Effective mass along ∇x from the ground state's density, in a square lattice with plane group p4gm

In the infinite continuum, H = −∇² + (∇²√ρ)/√ρ has ground state √ρ, where

ρ = 1 − 0.35 C₁ + 0.35 C₂ − 0.35 C₃
C₁ = cos x cos y
C₂ = sin 2x sin y − sin x sin 2y
C₃ = sin 3x sin 2y − sin 2x sin 3y

For small k along ∇x the lowest band is φ|k|². Bound φ = m/m*, which is also a mean-field condensate's superfluid fraction at this density.

Bounds are rounded outwards (lower ones down, upper ones up). Percentages come from the printed numbers.

For periodic u, the state √ρ exp(iκ(x + u)) has energy κ²J, where J = ⟨ρ|∇(x + u)|²⟩ is a mean over the cell. The best u is exact to order κ², so φ = min J. Subdividing the cell proves 0.16 ≤ ρ ≤ 2.26, so φ ≥ 0.16. By Cauchy–Schwarz, any conserved current also gives a lower bound. A uniform one gives φ ≥ 1/⟨1/ρ⟩ ≥ 0.84, and straight streamlines (Leggett) the mean of each line's harmonic mean, φ ≥ 0.85. At fixed x, ρ averages to 1, so no u(x) improves on φ ≤ 1.

Any u has a residual r = ∇·ρ∇(x + u), and correcting it would lower J by exactly ⟨r (−∇·ρ∇)⁻¹ r⟩. Replacing ρ there by its extremes puts the minimum between J − R/0.16 and J − R/2.26, where R = ⟨r (−∇²)⁻¹ r⟩. These 28 waves are needed, with −∇²f = tf:

wave | t | mean square
f₁ = sin x cos y | 2 | 1/4
f₂ = cos 2x sin y | 5 | 1/4
f₃ = cos x sin 2y | 5 | 1/4
f₄ = cos 3x sin 2y | 13 | 1/4
f₅ = cos 2x sin 3y | 13 | 1/4
f₆ = sin y | 1 | 1/2
f₇ = sin 2x | 4 | 1/2
f₈ = sin 2x cos 2y | 8 | 1/4
f₉ = sin 3y | 9 | 1/2
f₁₀ = sin 3x cos y | 10 | 1/4
f₁₁ = sin x cos 3y | 10 | 1/4
f₁₂ = sin 4x | 16 | 1/2
f₁₃ = cos 4x sin y | 17 | 1/4
f₁₄ = cos x sin 4y | 17 | 1/4
f₁₅ = sin 3x cos 3y | 18 | 1/4
f₁₆ = sin 4x cos 2y | 20 | 1/4
f₁₇ = sin 2x cos 4y | 20 | 1/4
f₁₈ = cos 4x sin 3y | 25 | 1/4
f₁₉ = cos 3x sin 4y | 25 | 1/4
f₂₀ = sin 5x cos y | 26 | 1/4
f₂₁ = sin x cos 5y | 26 | 1/4
f₂₂ = sin 4x cos 4y | 32 | 1/4
f₂₃ = sin 5x cos 3y | 34 | 1/4
f₂₄ = sin 3x cos 5y | 34 | 1/4
f₂₅ = sin 6x | 36 | 1/2
f₂₆ = sin 5x cos 5y | 50 | 1/4
f₂₇ = sin 6x cos 4y | 52 | 1/4
f₂₈ = sin 4x cos 6y | 52 | 1/4

∇x·∇C₁ = −f₁, ∇x·∇C₂ = 2 f₂ − f₃ and ∇x·∇C₃ = 3 f₄ − 2 f₅. So u = 0 has r = 0.35 f₁ + 0.7 f₂ − 0.35 f₃ − 1.05 f₄ + 0.7 f₅ and R = 0.35²×(1/4)/2 + 0.7²×(1/4)/5 + 0.35²×(1/4)/5 + 1.05²×(1/4)/13 + 0.7²×(1/4)/13 ≈ 0.07656, giving 0.521 ≤ φ ≤ 0.967, which gains nothing from below. Next vary u in f₁, f₂, f₄ and f₅.

−∇·(C₁∇f₁) = (1/2) f₇ + f₈
−∇·(C₂∇f₁) = (1/4) f₂ + (1/4) f₃ − (5/4) f₄ + (5/4) f₅ + (1/4) f₆ − (3/4) f₉
−∇·(C₃∇f₁) = −(3/4) f₂ + (3/4) f₃ + (1/4) f₄ + (1/4) f₅ − (3/4) f₁₃ − (3/4) f₁₄ − (7/4) f₁₈ + (7/4) f₁₉
−∇·(C₁∇f₂) = f₃ + 2 f₄
−∇·(C₂∇f₂) = (1/4) f₁ − (5/4) f₁₀ − (5/4) f₁₁ + 2 f₁₂ + (9/4) f₁₅ − (5/2) f₁₆
−∇·(C₃∇f₂) = −(3/4) f₁ − (1/4) f₁₁ − (3/2) f₁₆ + (9/4) f₂₀ + 3 f₂₂ − (13/4) f₂₃
−∇·(C₁∇f₄) = 2 f₂ + 3 f₅ + (7/2) f₁₃ + (9/2) f₁₈
−∇·(C₂∇f₄) = −(5/4) f₁ + (3/2) f₇ + (9/4) f₁₁ − 3 f₁₂ − (7/2) f₁₇ + (17/4) f₂₀ + 5 f₂₂ − (21/4) f₂₃
−∇·(C₃∇f₄) = (1/4) f₁ − (13/4) f₂₀ − (13/4) f₂₁ + (9/2) f₂₅ + (25/4) f₂₆ − (13/2) f₂₇
−∇·(C₁∇f₅) = 2 f₃ + 3 f₄ + (7/2) f₁₄ + (9/2) f₁₉
−∇·(C₂∇f₅) = (5/4) f₁ − (9/4) f₁₀ + (7/2) f₁₆ − (17/4) f₂₁ − 5 f₂₂ + (21/4) f₂₄
−∇·(C₃∇f₅) = (1/4) f₁ − 2 f₁₂ + (13/4) f₂₀ − (13/4) f₂₁ − (25/4) f₂₆ + (13/2) f₂₈

With coefficients c₁, c₂, c₄ and c₅, J = 1 − 0.175 c₁ − 0.35 c₂ + 0.525 c₄ − 0.35 c₅ + 0.5 c₁² + 0.175 c₁c₂ − 0.2625 c₁c₄ + 0.175 c₁c₅ + 1.25 c₂² − 0.35 c₂c₄ + 3.25 c₄² − 0.525 c₄c₅ + 3.25 c₅². Near its minimum, u = 0.13 f₁ + 0.12 f₂ − 0.07 f₄ + 0.05 f₅ has J ≈ 0.9425 and
r = −0.00625 f₁ + 0.0055 f₂ − 0.25025 f₃ + 0.06475 f₄ − 0.069 f₅ − 0.011375 f₆ + 0.0595 f₇ + 0.0455 f₈ + 0.034125 f₉ + 0.091875 f₁₀ + 0.097125 f₁₁ − 0.1925 f₁₂ − 0.119875 f₁₃ + 0.027125 f₁₄ − 0.0945 f₁₅ − 0.01925 f₁₆ − 0.08575 f₁₇ − 0.189875 f₁₈ + 0.158375 f₁₉ + 0.335125 f₂₀ + 0.097125 f₂₁ + 0.336 f₂₂ − 0.265125 f₂₃ − 0.091875 f₂₄ − 0.11025 f₂₅ − 0.2625 f₂₆ + 0.15925 f₂₇ + 0.11375 f₂₈.
Then R ≈ 0.00993 (its largest parts being 32% from f₃, 12% from f₁₂ and 11% from f₂₀), so 0.880 ≤ φ ≤ 0.939. The best u has the symmetry of ∇x·∇ρ, and all such waves up to a cutoff give:

symmetrized waves in u | J ≤ | φ ≥ | φ ≤ | width/(1 − φ) | time
11 with t ≤ 13 | 0.938 | 0.904 | 0.936 | 47% | 1 ms
25 with t ≤ 32 | 0.9339 | 0.9250 | 0.9333 | 12% | 0.8 ms
56 with t ≤ 72 | 0.9322 | 0.9306 | 0.9321 | 2.2% | 1 ms
124 with t ≤ 157 | 0.93176 | 0.93161 | 0.93175 | 0.21% | 2 ms
273 with t ≤ 346 | 0.9317200 | 0.9317158 | 0.9317197 | 0.0057% | 5 ms
401 with t ≤ 509 | 0.93171885 | 0.93171831 | 0.93171882 | 0.00075% | 10 ms

So 1.07328517 ≤ m*/m ≤ 1.07328577. Second order in ρ − 1 gives 1 − 0.07656, which is provably too low, by about 12% of 1 − φ.

Changing the modulation gives:

ρ | second order | certified φ
1 − 0.175 C₁ + 0.175 C₂ − 0.175 C₃ | 0.9809 | [0.9825, 0.9826]
1 + 0.175 C₁ − 0.175 C₂ + 0.175 C₃ | 0.9809 | [0.9768, 0.9769]
1 − 0.35 C₁ − 0.35 C₃ | 0.9541 | [0.9532, 0.9533]
1 − 0.35 C₁ + 0.35 C₂ | 0.9541 | [0.9538, 0.9539]